Relaxation rate of a birth–death process with pairwise autocatalysis

A count n = 0, 1, 2, … rises by one at rate b(n) = 12 + 0.2n(n − 1) (inflow + pairwise autocatalysis) and falls by one at rate d(n) = 0.5n(n − 1) + 8 min(n, 3) (pairwise competition + service). Bound the generator's gap Δ, with no cut-off on n.

Bounds are rounded outwards (lower ones down, upper ones up), and the constant B in Hardy's inequality is rounded up. Percentages come from the printed bounds.

For any observable f, the differences f(n+1) − f(n) decay under a tridiagonal matrix whose row n is −d(n), a(n) = b(n) + d(n+1), −b(n+1). Constants drop out, so its lowest level is Δ. A positive trial vector with successive ratios v(n) gives Chen's Barta-type bound Δ ≥ inf κ(n), κ = a(n) − d(n)/v(n−1) − b(n+1)v(n).
With v = 1, κ = 0.6n for n ≥ 3, and runs 8, 8.6, 9.2, 1.8, 2.4, 3, …. Its least value is at n = 3, so Δ ≥ 9/5.
With v = 4/3, κ = (7n² + 49n + 240)/120 for n ≥ 3, and runs 4, 97/15, 9.05, 3.75, 137/30, 5.5, …. Its least value is at n = 3, so Δ ≥ 15/4.

From π(n+1)/π(n) = b(n)/d(n+1), the equilibrium π runs 0.227, 0.340, 0.240, 0.110, 0.049, 0.021, 0.0084, 0.0034, …, with median 1. Hardy's inequality gives Δ ≥ 1/(4B), where B is the largest product of a tail's probability and the resistance Σ1/(πb) between it and the median. From the unrounded π, the largest on each side are 1/b(0) = 1/12 for n = 0 and 0.193 × 0.581 for n ≥ 3. So Δ ≥ 1/(4 × 0.113) ≥ 2.21.

To force κ ≥ x, take p(n) = b(n+1)v(n) from the pivots p(n) = a(n) − x − b(n)d(n)/p(n−1):
n | b | d | a | p at x = 6.2, rounded down | at 6.4, up
0 | 12 | 0 | 20 | 13.8 | 13.6
1 | 12 | 8 | 29 | 15.8 | 15.6
2 | 12.4 | 17 | 39.4 | 19.8 | 19.5
3 | 13.2 | 27 | 43.2 | 19 | 18.6
4 | 14.4 | 30 | 48.4 | 19.4 | 18.8
5 | 16 | 34 | 55 | 20.7 | 19.7
6 | 18 | 39 | 63 | 22.8 | 21
7 | 20.4 | 45 | 72.4 | 25.9 | 22.3
8 | 23.2 | 52 | 83.2 | 30.4 | 22.8
9 | 26.4 | 60 | 95.4 | 37 | 19.6
10 | 30 | 69 | 109 | – | −3.01
As p(9) ≥ (6/5)b(10), continue with v = 6/5. Then κ(10 + j) − 6.2 ≥ (13j² + 403j + 1350)/300 ≥ 0, so Δ ≥ 6.2. The pivot −3.01 shows that a finite block has a level at or below 6.4, so Δ ≤ 6.4.

The same two tests, with x optimized:
pivots kept | tail v | Δ ≥ | Δ ≤ | width over the best upper bound | seconds
3 | 11/8 | 3.76 | 11.0 | 115% | 0.03
6 | 11/9 | 6.05 | 7.43 | 22% | 0.03
9 | 21/20 | 6.292 | 6.51 | 3.5% | 0.02
11 | 1 | 6.3064 | 6.359 | 0.83% | 0.03
14 | 1 | 6.30764 | 6.3132 | 0.088% | 0.03
17 | 1 | 6.30796 | 6.30843 | 0.0075% | 0.03
20 | 1 | 6.30799 | 6.30803 | <0.001% | 0.03

So 6.30799 ≤ Δ ≤ 6.30803, a width of under 0.001% of the upper bound. Hardy reaches 35% of that bound, and v = 4/3 reaches 59%. The test function n has ⟨b⟩/Var n ≈ 12.5/1.84, about 1.08 times that bound (uncertified).